Stability against breakup of a negative biexciton with hole masses 3 and 1.5 and electron masses 10, 10 and 1 in a plane

Five point charges move in a continuous plane, with H = Σ pᵢ²/2mᵢ + Σᵢ<ⱼ qᵢqⱼ/rᵢⱼ and ħ = 1. Particles 1 to 5 have charges −1, −1, +1, +1, −1 and masses 10, 10, 3, 1.5, 1. E is the bottom of the spectrum, at zero total momentum, with identical particles symmetric in space. Labels such as 13 name groups of particles. Is there a bound state, and by how much?

All bounds are rounded outwards (lower ones down, upper ones up). Percentages come from the printed numbers and, except the first trial function's, are rounded down.

By the HVZ theorem the continuum starts at the lowest breakup into two fragments. A trial energy proves binding only against lower bounds on those. A fragment with no attraction counts as 0, and a pair with attraction −g/r and ν = 1/mᵢ + 1/mⱼ has −2g²/ν. Triples are bounded below by a verified local energy (Barta) or by their pairs, and quadruples by a splitting into triples. Upper bounds come from Gaussians or from their own breakups. Rounded outwards:
13, 23: g = 1, ν = 13/30, energy [−4.6154, −4.6153]
14, 24: g = 1, ν = 23/30, energy [−2.6087, −2.6086]
35: g = 1, ν = 4/3, energy −1.5
45: g = 1, ν = 5/3, energy −1.2
123: [−5.3774, −5.3460], at least 15% below its pair 13
124: [−3.1319, −3.1117], at least 19% below its pair 14
134, 234: [−4.6369, −4.6201], at least 0.10% below its pair 13
135, 235: [−4.6244, −4.6153], not shown to be below its pair 13
145, 245: [−2.6215, −2.6090], at least 0.011% below its pair 14
345: [−1.5887, −1.5735], at least 4.9% below its pair 35
1234: [−9.6809, −8.1436]
1235: [−5.7026, −5.3460]
1245: [−3.4403, −3.1117]
1345, 2345: [−6.4761, −5.8644]

The breakups, up to symmetry, are:
fragments | their charges | energy
1234 + 5 | 0, −1 | [−9.6809, −8.1436]
145 + 23 | −1, 0 | [−7.2369, −7.2243]
135 + 24 | −1, 0 | [−7.2331, −7.2239]
123 + 45 | −1, 0 | [−6.5774, −6.5460]
1345 + 2 | 0, −1 | [−6.4761, −5.8644]
1235 + 4 | −2, +1 | [−5.7026, −5.3460]
134 + 25 | +1, −2 | [−4.6369, −4.6201]
124 + 35 | −1, 0 | [−4.6319, −4.6117]
1245 + 3 | −2, +1 | [−3.4403, −3.1117]
345 + 12 | +1, −2 | [−1.5887, −1.5735]
125 + 34 | −3, +2 | 0
The lowest is 1234 + 5.

A first trial function is exp(−Σ aᵢⱼrᵢⱼ²), with a₁₃ = a₂₃ = 3.7, a₁₄ = a₂₄ = 1.1, a₃₅ = 0.0060, a₄₅ = 0.0038 and the rest zero. Its kinetic energy is Σaν ≈ (2 × 3.7 × 13/30 + 2 × 1.1 × 23/30 + 0.0060 × 4/3 + 0.0038 × 5/3) ≈ 4.91. Each ⟨1/r⟩ is √(2π/Ω), where Ω is the pair's resistance in a network of conductances aᵢⱼ: Ω₁₂ = 0.4167, Ω₁₃ = Ω₂₃ = 0.2393, Ω₁₄ = Ω₂₄ = 0.5582, Ω₁₅ = Ω₂₅ = 102.3, Ω₃₄ = 0.5889, Ω₃₅ = 102.1, Ω₄₅ = 102.3. The potential energy is 3.883 − 2 × 5.124 − 2 × 3.355 + 2 × 0.2478 + 3.266 − 0.2481 − 0.2478 ≈ −9.81. The total, about −4.90, is 49% short of −9.6809.

Sums of such Gaussians, symmetrized and with every aᵢⱼ locally optimized as a random search adds terms, under a growing cap on their widths, give in ball arithmetic the upper bounds U. Margins are relative, and rounded down.
Gaussians | U | margin below −9.6809 | below −8.1436 (no proof) | seconds
1 | −5.95 | −38.6% | −27.0% | 0.08
4 | −7.44 | −23.2% | −8.64% | 0.3
12 | −8.02 | −17.2% | −1.52% | 1
35 | −8.1316 | −16.1% | −0.148% | 2.6
100 | −8.1436 | −15.9% | 0% | 7.3
300 | −8.1478 | −15.9% | 0.0515% | 28

The best U is 0.0042 below the fragments' own upper bound, but two upper bounds prove nothing. Binding stays unproved until 1234 + 5 can be shown to lie above −8.1478. A separate splitting of H into triples gives E ≥ −11.010, so the binding energy is at most 2.87.

In the last trial state (⟨1/r⟩ is rounded so as to raise the energy, and ⟨r⟩ is uncertified):
pairs | qᵢqⱼ | ⟨1/r⟩ | ⟨r⟩ | ⟨r⟩ of the pair alone
12 | +1 | 3.4688 | 0.403 | –
13, 23 | −1 | 6.9871 | 0.304 | 0.217
14, 24 | −1 | 4.4144 | 0.438 | 0.383
15, 25 | +1 | 0.32640 | 6.84 | –
34 | +1 | 3.0871 | 0.517 | –
35 | −1 | 0.34123 | 6.83 | 0.667
45 | −1 | 0.35983 | 6.83 | 0.833